Ground state of a quantum graph with one independent loop and eight Dirichlet ends

The wires are BE, DG, EH, IJ, AO, CO, EO, FO, IO, JO of length 1; AB, BC, BD, CJ, DF, HI, HK, AO, FO of length 2. On each, the Hamiltonian is −d²/dx². At an end marked O, ψ = 0. At the vertices A to K, ψ is continuous and its outgoing slopes add up to zero. Bound the lowest level λ₁.

Bounds are rounded outwards (lower ones down, upper ones up), and the tabulated energies are rounded up. Gaps come from the printed bounds.

The total length is 28, and cutting DG or HK would isolate a part from O, so rearrangement onto an interval with one free end gives λ₁ ≥ π²/3136 ≥ 0.00314.

The torsion function w solves −w″ = 1. Its vertex values, named after the vertices, obey Σ(own − neighbour's)/ℓ = Σℓ/2, summed over a vertex's wires, of lengths ℓ:

4A − B = 5
−A + 5B − C − D − 2E = 7
−B + 4C − J = 5
−B + 4D − F − 2G = 5
−2B + 6E − 2H = 3
−D + 4F = 5
−2D + 2G = 1
−2E + 4H − I − K = 5
−H + 5I − 2J = 4
−C − 2I + 5J = 4
−H + K = 2

So (A, B, C, D, E, F, G, H, I, J, K) = (596, 1304, 746, 1640, 1013, 680, 1748, 1411, 695, 600, 1843)/216.

wire | ℓ | w, with x from the first end | maximum | ∫w | ∫w²
AB | 2 | 149/54 + 95x/36 − x²/2 | 163/27 at B | 9.46 | 46.61
BC | 2 | 163/27 − 7x/24 − x²/2 | 163/27 at B | 10.16 | 52.74
BD | 2 | 163/27 + 16x/9 − x²/2 | 7.617 at x = 16/9 | 386/27 | 102.64
BE | 1 | 163/27 − 61x/72 − x²/2 | 163/27 at B | 5.45 | 29.82
CJ | 2 | 373/108 + 143x/216 − x²/2 | 3.673 at x = 143/216 | 6.90 | 23.91
DF | 2 | 205/27 − 11x/9 − x²/2 | 205/27 at D | 308/27 | 68.40
DG | 1 | 205/27 + x − x²/2 | 8.093 at G | 214/27 | 62.84
EH | 1 | 1013/216 + 253x/108 − x²/2 | 6.532 at H | 205/36 | 32.71
HI | 2 | 1411/216 − 71x/108 − x²/2 | 6.532 at H | 125/12 | 56.13
HK | 2 | 1411/216 + 2x − x²/2 | 8.532 at K | 15.73 | 124.45
IJ | 1 | 695/216 + 13x/216 − x²/2 | 3.219 at x = 13/216 | 3.08 | 9.51
AO | 2 | 149/54 − 41x/108 − x²/2 | 2.759 at A | 3.43 | 7.18
AO | 1 | 149/54 − 61x/27 − x²/2 | 2.759 at A | 1.46 | 2.78
CO | 1 | 373/108 − 319x/108 − x²/2 | 3.454 at C | 1.81 | 4.27
EO | 1 | 1013/216 − 905x/216 − x²/2 | 4.690 at E | 2.43 | 7.73
FO | 2 | 85/27 − 31x/54 − x²/2 | 85/27 at F | 103/27 | 8.97
FO | 1 | 85/27 − 143x/54 − x²/2 | 85/27 at F | 1.66 | 3.57
IO | 1 | 695/216 − 587x/216 − x²/2 | 3.218 at I | 1.69 | 3.73
JO | 1 | 25/9 − 41x/18 − x²/2 | 25/9 at J | 53/36 | 2.81

For a positive function, the least value of −w″/w is a lower bound (Barta), so λ₁ ≥ 1/max w ≥ 0.1172. As a trial state, w gives λ₁ ≤ ∫w/∫w² ≈ 118.3/650.8, at most 0.1818.

Grounding one more vertex (ψ = 0 there) gives a lowest level of at most λ₂. The new torsion function peaks at 8.253 for A, 6.536 for B, 8.032 for C, 7.833 for D, 6.710 for E, 8.364 for F, 8.103 for G, 7.297 for H, 7.858 for I, 7.905 for J and 7.740 for K. With B grounded it has A = 5/4, C = 223/124, D = 29/7, E = 499/248, F = 16/7, G = 65/14, H = 1125/248, I = 641/248, J = 68/31, K = 1621/248 and peaks at K, so Barta gives λ₂ ≥ 0.152.

With more digits, the energy of w is 118.28/650.82 ≈ 0.18174, and its variance is 28/650.82 − 0.18174² ≈ 0.00999. Temple's inequality needs λ₂ above that energy, so 0.152 is of no use with w. Each further step solves −v″ = w and replaces w by v. The table gives its energy and variance, and Temple's bound both with λ₂ ≥ 0.152 and with λ₂ ≥ 0.247, which an exact count of levels proves.

step | upper | variance | lower, with 0.152 | with 0.247 | smaller gap/upper | time so far
1 | 0.18175 | 0.00999 | no bound | 0.0286 | 84% | <1 ms
2 | 0.17204 | 0.000327 | no bound | 0.1676 | 2.6% | 3 ms
3 | 0.171315 | 3.0×10⁻⁵ | no bound | 0.17091 | 0.24% | 5 ms
4 | 0.171224 | 4.5×10⁻⁶ | no bound | 0.171164 | 0.035% | 8 ms